Moment bounds for a ligand-centred triangle of ions of spin 1, 1/2 and 1/2, with a hole

The cluster has six orbitals and seven electrons, with model parameters in eV:
- ion A: orbitals d₁ and d₂ at ε = −8; U = 6, J = 1
- ions B and C: orbital d₁ at ε = −4; U = 6
- ligand L: orbitals x and y at ε = −8; U = 4, J = 0.8
Each atom has Σ εᵢnᵢ + U Σ nᵢ↑nᵢ↓, plus Kanamori's (U − 5J/2)nᵢnⱼ − 2J Sᵢ·Sⱼ + J(c†ᵢ↑c†ᵢ↓cⱼ↓cⱼ↑ + h.c.) for each pair of its orbitals. The hopping −t Σσ (c†ᵢσ cⱼσ + h.c.) has t = 1 for A(d₁)–L(x); t = −0.5 for B(d₁)–L(x) and C(d₁)–L(x); t = 0.87 for B(d₁)–L(y); t = −0.87 for C(d₁)–L(y).

E(S) is this finite model's lowest energy with total spin S, measured from −37 eV, the rounded minimum without hopping. Do high-degree operators on single atoms or bilinears between atoms give the better lower bound?

Bounds are rounded outwards (lower ones down, upper ones up). Gaps and percentages come from the printed numbers, and those marked ≤ are rounded up.

Writing n(s) for n electrons with spin s, the interacting atoms have these lowest energies at and near their fillings:
- A: 1(1/2) at −8; 2(0) at −11; 2(1) at −13; 3(1/2) at −11
- B and C: 0(0) at 0; 1(1/2) at −4; 2(0) at −2
- L: 1(1/2) at −8; 2(0) at −12.8; 2(1) at −14.4; 3(1/2) at −16; 4(0) at −16

Without hopping, a lowest state has 2(1) on A, 1(1/2) on B, 1(1/2) on C and 3(1/2) on L, at −13 − 4 − 4 − 16. With it, numerical eigenvectors give E(1/2) ≤ −1.4175, E(3/2) ≤ −1.2682 and E(5/2) ≤ −0.3803. For certified lower bounds we minimize ⟨H⟩ over symmetric moments that make ⟨X†Y⟩ positive semidefinite for X and Y in one list for the whole cluster, in a state annihilated by Σnᵢ − 7, by the total Sᶻ − S and S⁺, and by operators that lead to an impossible sector. The list always has 1, c, c† and the bilinears within each atom.

One route adds the bilinears between atoms, which gives the D, Q and G conditions. The other makes each interacting atom's density matrix positive, and adds the spin-½ parts of its cubic operators c†cc and quintic ones c†c†ccc, with adjoints, in which just one orbital, a hopping one, appears an odd number of times. For example, with A's orbitals numbered in order, the commutator of c₁↑ with that atom's energy is −8c₁↑ + 6n₁↓c₁↑ + 3n₂↑c₁↑ + 4n₂↓c₁↑ − S⁻₂c₁↓ + c†₁↓c₂↓c₂↑. Spin dressing adds Sᶻc↑ + S⁻c↓, with an ion's spin and another atom's hopping electron.

constraints | moments for each S | seconds | E(1/2) ≥ | E(3/2) ≥ | E(5/2) ≥ | gap/|E(1/2)|
atomic density matrices | 176, 176, 176 | 0.3 | −4.086 | −3.347 | −0.3804 | 188%
those + cubic | 386, 386, 386 | 0.9 | −2.035 | −1.669 | −0.3804 | 44%
those + cubic + quintic | 706, 706, 706 | 3.6 | −1.899 | −1.623 | −0.3804 | 34%
DQG | 578, 578, 578 | 2.3 | −1.544 | −1.2706 | −0.3804 | 8.9%
DQG + atomic density matrices | 590, 590, 590 | 5.5 | −1.543 | −1.2706 | −0.3804 | 8.9%
both routes | 1024, 1024, 1024 | 16 | −1.534 | −1.2704 | −0.3804 | 8.2%
both + spin dressing | 1575, 1575, 1575 | 42 | −1.4754 | −1.2702 | −0.3804 | 4.1%

For the doublet, which hopping takes down to −1.42 eV, the atomic route leaves 3.8 times the gap that DQG does. The trial states put the quartet 149.3 meV above the doublet, and the table proves at least 147.3 meV. These are some uncertified optimal moments for S = 1/2, each rounded on its own, where a hop is Σσ (c†c + h.c.).

mean of | first row | with cubic | DQG | last row | trial state, symmetrized
electrons in A(d₁) | 1.000 | 1.044 | 1.052 | 1.048 | 1.041
electrons in A(d₂) | 1.000 | 1.000 | 1.003 | 1.000 | 1.000
electrons in B(d₁) | 1.000 | 1.027 | 1.021 | 1.014 | 1.008
electrons in C(d₁) | 1.000 | 1.027 | 1.021 | 1.014 | 1.008
electrons in L(x) | 1.528 | 1.464 | 1.536 | 1.569 | 1.591
electrons in L(y) | 1.472 | 1.438 | 1.367 | 1.355 | 1.352
spin squared on A | 1.949 | 1.873 | 1.873 | 1.876 | 1.896
spin squared on B | 0.750 | 0.678 | 0.674 | 0.671 | 0.675
spin squared on C | 0.750 | 0.678 | 0.674 | 0.671 | 0.675
hop A(d₁)–L(x) | 1.327 | 0.960 | 0.779 | 0.746 | 0.694
hop B(d₁)–L(x) | −0.640 | −0.577 | −0.437 | −0.443 | −0.445
hop B(d₁)–L(y) | 1.246 | 0.940 | 0.836 | 0.854 | 0.837
hop C(d₁)–L(x) | −0.640 | −0.577 | −0.437 | −0.443 | −0.445
spin product of A and B | −0.398 | −0.340 | −0.380 | −0.404 | −0.388

Scaling every hopping changes the comparison as follows, leaving out S = 5/2 (within 1 meV throughout).

S | factor | E(S) ≤ | with cubic | gap | DQG | gap
1/2 | 0.25 | −0.0971 | −0.1740 | 79% | −0.1159 | 19%
1/2 | 0.5 | −0.3805 | −0.636 | 67% | −0.4417 | 16%
1/2 | 2 | −4.6955 | −5.573 | 19% | −4.830 | 2.9%
1/2 | 4 | −13.1874 | −13.802 | 4.7% | −13.2604 | 0.55%
3/2 | 0.25 | −0.08907 | −0.1294 | 45% | −0.08920 | 0.15%
3/2 | 0.5 | −0.34701 | −0.501 | 44% | −0.34768 | 0.19%
3/2 | 2 | −4.0191 | −4.618 | 15% | −4.0222 | 0.077%
3/2 | 4 | −10.69217 | −11.258 | 5.3% | −10.69316 | ≤0.01%